Γ₈⊗t₂ Jahn–Teller model: bounds on ⟨N⟩

An electronic quartet is coupled to three degenerate vibrations aᵢ through Hermitian 4×4 matrices with ΓᵢΓₖ + ΓₖΓᵢ = 2δᵢₖ. Their number of quanta, N = Σaᵢ†aᵢ, has no cut-off, and in units of one quantum
H = N + 0.2ΣᵢΓᵢ(aᵢ + aᵢ†).
Enclose ⟨N⟩ in the lowest of the states that H connects to a state with no quanta.

Bounds are rounded outwards (lower ones down, upper ones up), and pivots are rounded down. Widths come from the printed numbers.

With A = ΣΓᵢaᵢ, anticommutation gives AA† + A†A = 2N + 3. So repeated A† generates a chain from N = 0, along which A†A takes the values 0, 3, 2, 5, 4, …. In this chain d(n) = ⟨n|H|n⟩ and β(n) = ⟨n−1|H|n⟩², counting sites from 0.
d(2j) = 2j, β(2j) = 0.04(2j).
d(2j+1) = 2j + 1, β(2j+1) = 0.04(2j+3).
Thus d = 0, 1, 2, 3, 4, 5, 6, 7, … and β = 0, 0.12, 0.08, 0.2, 0.16, 0.28, 0.24, 0.36, ….

The lowest state is a trial state for H + εN, whose lowest level therefore obeys E(ε) ≤ E(0) + ε⟨N⟩. So E(0) is needed from above, and E(±ε) from below. The state ψ = (50, −16, 2) has Σψ² = 2760 and Σdψ² = 256 + 8 = 264, and the links subtract 2(800√0.12 + 32√0.08) ≥ 572.35, so ⟨H⟩ ≤ (264 − 572.35)/2760 ≤ −0.1117. Its own value of N, (256 + 8)/2760 ≈ 0.0957, is no bound.

For ε = 0.05, d(2j) = 2.1j and d(2j+1) = 2.1j + 1.05. For any weight q > 0, a link can lower the energy by at most qψ(n)² + (β/q)ψ(n−1)², by a completed square. So H ≥ diag R, with R(n) = d(n) − q(n) − β(n+1)/q(n+1) and q(0) = 0. The weights q(2j) = 0.5(2j) and q(2j+1) = 0.5(2j+3) give
R(2j) = 2.1j − 0.5(2j) − 0.08 = 1.1j − 0.08,
R(2j+1) = 2.1j + 1.05 − 0.5(2j+3) − 0.08 = 1.1j − 0.53.
Beyond site 3, R(n) ≥ R(5) = 1.67 ≥ x = −0.1073, so there the pivots of H − x, eliminated inwards by p(n) = d(n) − x − β(n+1)/p(n+1), are at least q(n). From q(4) = 2, rounding down:
p(3): 3.2573 − 0.16/2 → 3.1773
p(2): 2.2073 − 0.2/3.1773 → 2.1443
p(1): 1.1573 − 0.08/2.1443 → 1.1199
p(0): 0.1073 − 0.12/1.1199 → 0.0001
All are positive, so E(0.05) ≥ −0.1073.

For ε = −0.05, d(2j) = 1.9j and d(2j+1) = 1.9j + 0.95. The same q gives R(2j) = 0.9j − 0.08 and R(2j+1) = 0.9j − 0.63. Beyond site 3, R(n) ≥ R(5) = 1.17 ≥ x = −0.1171, and from q(4) = 2:
p(3): 2.9671 − 0.16/2 → 2.8871
p(2): 2.0171 − 0.2/2.8871 → 1.9478
p(1): 1.0671 − 0.08/1.9478 → 1.026
p(0): 0.1171 − 0.12/1.026 → 0.0001
So E(−0.05) ≥ −0.1171.

Hence ⟨N⟩ ≥ (−0.1073 + 0.1117)/0.05 = 0.088 and ⟨N⟩ ≤ (−0.1117 + 0.1171)/0.05 = 0.108. With more digits in the energies, and ⟨N⟩ ≈ 0.0980 as the scale:
last site kept | ε | lower | upper | width/⟨N⟩
1 | ±0.1 | 0.01 | 0.19 | 1.8
1 | ±0.01 | −0.66 | 0.86 | 16
1 | ±0.001 | −7.5 | 7.7 | 155
3 | ±0.1 | 0.090 | 0.107 | 0.17
3 | ±0.01 | 0.0968 | 0.0991 | 0.023
3 | ±0.001 | 0.0948 | 0.1012 | 0.065
5 | ±0.1 | 0.090 | 0.107 | 0.17
5 | ±0.01 | 0.0971 | 0.0988 | 0.017
5 | ±0.001 | 0.09788 | 0.09805 | 0.0017

The curvature −E″(0) ≈ 0.16 adds about 0.16|ε| to the width at small ε, while errors in the energies are divided by |ε|. From the row with last site 5 and ε = ±0.001, 0.09788 ≤ ⟨N⟩ ≤ 0.09805.